How much do the electrons of W¹⁰⁺ repel?

The tungsten ion W¹⁰⁺ has 64 electrons and a fixed nucleus, with H = Σᵢ(−½∇ᵢ² − 74/rᵢ) + W (continuum, nonrelativistic, atomic units), where W sums 1/rᵢⱼ over 2016 pairs. Bound ⟨W⟩ and ⟨Σ1/rᵢ⟩ in an exact ground state, of energy E.

Bounds are rounded outwards (lower ones down, upper ones up). The gap and percentages come from the printed numbers.

The Hartree–Fock determinant [Kr] 4d¹⁰ 4f¹⁴ 5s² 5p² ³P gives E ≤ −15258. So for any number t, a lower bound L on H + tW gives, in the ground state, t⟨W⟩ ≥ L − E ≥ L + 15258. Smearing the 64 electrons to Gaussians of width s lowers their repulsion, and their difference from a screening charge (charges q shaped like exp(−r²/a²)) has a positive Coulomb energy. Dropping that square gives Onsager's inequality W ≥ Σᵢu(rᵢ) − D, with u(r) = maxₛ[Σq erf(r/√(a² + s²))/r − 1/(√(2π)s)] and D = ΣΣqq′/√(π(a² + a′²)). That leaves independent electrons, whose lowest levels we add up. At t = 0, (q, a) = (2, 0.021), (7.8, 0.066), (18.5, 0.18), (34.7, 0.49) gives D ≤ 5681.45 (the unrounded sum of self-energies near 76.0, 368, 759, 980 and cross terms near 254, 230, 160, 849, 618, 1388). At a few radii, with one term for each Gaussian and the smeared electron's self-energy last, adding the terms as rounded:

r | best s | u(r) | screened charge 74 − ru
0.01 | 0.014 | 85 + 130 + 116 + 80 − 28 = 383 | 70.2
0.03 | 0.019 | 58 + 120 + 114 + 80 − 21 = 351 | 63.5
0.1 | 0.039 | 20.0 + 72.9 + 103.1 + 78.6 − 10.2 = 264.4 | 47.6
0.3 | 0.092 | 6.7 + 26.0 + 59.5 + 70.0 − 4.3 = 157.9 | 26.6
1 | 0.33 | 2.00 + 7.80 + 18.50 + 34.12 − 1.21 = 61.21 | 12.8
3 | 1.3 | 0.67 + 2.60 + 6.16 + 11.54 − 0.31 = 20.66 | 12.0

Lower bounds on the filled levels of −½∇² − 74/r + u are 1s² −2372.09, 2s² −399.26, 2p⁶ −384.42, 3s² −97.37, 3p⁶ −90.25, 3d¹⁰ −76.65, 4s² −25.44, 4p⁶ −22.38, 4d¹⁰ −16.67, 4f¹⁴ −9.05, 5s² −9.05, 5p² −8.01, so E ≥ −9864.64 − 5681.45 ≥ −15547. That gap, 289 or 1.9% of the upper bound's size, gets divided by t, so t can't be small, while a large t distorts the atom.

The ground state's kinetic energy is |E| (virial theorem), so rescaling it gives the sharper 2|E| − t⟨W⟩ ≤ 2√(|E||L|). As |E| − √(|E||L|) grows with |E| here, 15258 may stand for |E|. The table shows both versions.

t | L | ⟨W⟩, plain | ⟨W⟩, rescaled
−1 | −22343 | ≤ 7085 | ≤ 6412
−0.95 | −21937 | ≤ 7031 | ≤ 6395
−0.7 | −20007 | ≤ 6785 | ≤ 6326
−0.5 | −18587 | ≤ 6658 | ≤ 6330
−0.3 | −17280 | ≤ 6740 | ≤ 6531
−0.2 | −16670 | ≤ 7060 | ≤ 6904
−0.1 | −16092 | ≤ 8340 | ≤ 8230
0.07 | −15186 | ≥ 1028 | ≥ 1029
0.15 | −14802 | ≥ 3040 | ≥ 3063
0.2 | −14576 | ≥ 3410 | ≥ 3448
0.3 | −14166 | ≥ 3640 | ≥ 3707
0.5 | −13477 | ≥ 3562 | ≥ 3672
0.7 | −12905 | ≥ 3361 | ≥ 3502

At t = −0.7, with u and D multiplied by 0.3, (q, a) = (2.1, 0.021), (8.6, 0.066), (22, 0.17), (31, 0.32) gives 0.3D ≤ 2372.26 (the unrounded sum of self-energies near 25.1, 134, 341, 359 and cross terms near 88.3, 91.3, 68.7, 351, 276, 637) and, per electron, the lower bounds 1s² −2605.66, 2s² −579.37, 2p⁶ −574.07, 3s² −227.27, 3p⁶ −224.25, 3d¹⁰ −218.52, 4s² −116.90, 4p⁶ −115.21, 4d¹⁰ −112.01, 4f¹⁴ −107.63, 5s² −71.17, 5p² −70.23, so H + tW ≥ −17634.50 − 2372.26 ≥ −20007. Hence ⟨W⟩ ≤ 2(15258 − √(15258 × 20007))/(−0.7) ≤ 6326.

At t = 0.3, with u and D multiplied by 1.3, (q, a) = (4.2, 0.031), (16, 0.12), (22.7, 0.38), (14.9, 1.2) gives 1.3D ≤ 5460.48 (the unrounded sum of self-energies near 295, 1106, 703, 95.9 and cross terms near 795, 367, 76.5, 1337, 290, 394) and, per electron, the lower bounds 1s² −2316.44, 2s² −362.11, 2p⁶ −343.93, 3s² −77.79, 3p⁶ −69.59, 3d¹⁰ −53.93, 4s² −14.94, 4p⁶ −11.84, 4d¹⁰ −6.32, 5s² −1.53, 5p⁶ −0.69, 6s² −0.02, 6p⁶ −0.01, 7s² −0.01, so H + tW ≥ −8704.54 − 5460.48 ≥ −14166. Hence ⟨W⟩ ≥ 2(15258 − √(15258 × 14166))/0.3 ≥ 3707.

So 3707 ≤ ⟨W⟩ ≤ 6326, around the determinant's 5442. The width is 48% of that value and 9.1 times the energy gap, and rescaling removed 13% of the plain interval. The virial theorem also gives 74⟨Σ1/rᵢ⟩ = ⟨W⟩ + 2|E|, so ⟨Σ1/rᵢ⟩ is between (3707 + 30516)/74 ≥ 462 and (6326 + 31094)/74 ≤ 506. The determinant has 2 × 73.5 + 2 × 17.2 + 6 × 17.3 + 2 × 6.6 + 6 × 6.6 + 10 × 6.5 + 2 × 2.9 + 6 × 2.8 + 10 × 2.6 + 14 × 2.2 + 2 × 1.2 + 2 × 1.1 ≈ 487, subshell by subshell. The ratio of repulsion to nuclear attraction, ⟨W⟩/(⟨W⟩ + 2|E|), lies between 0.106 and 0.172.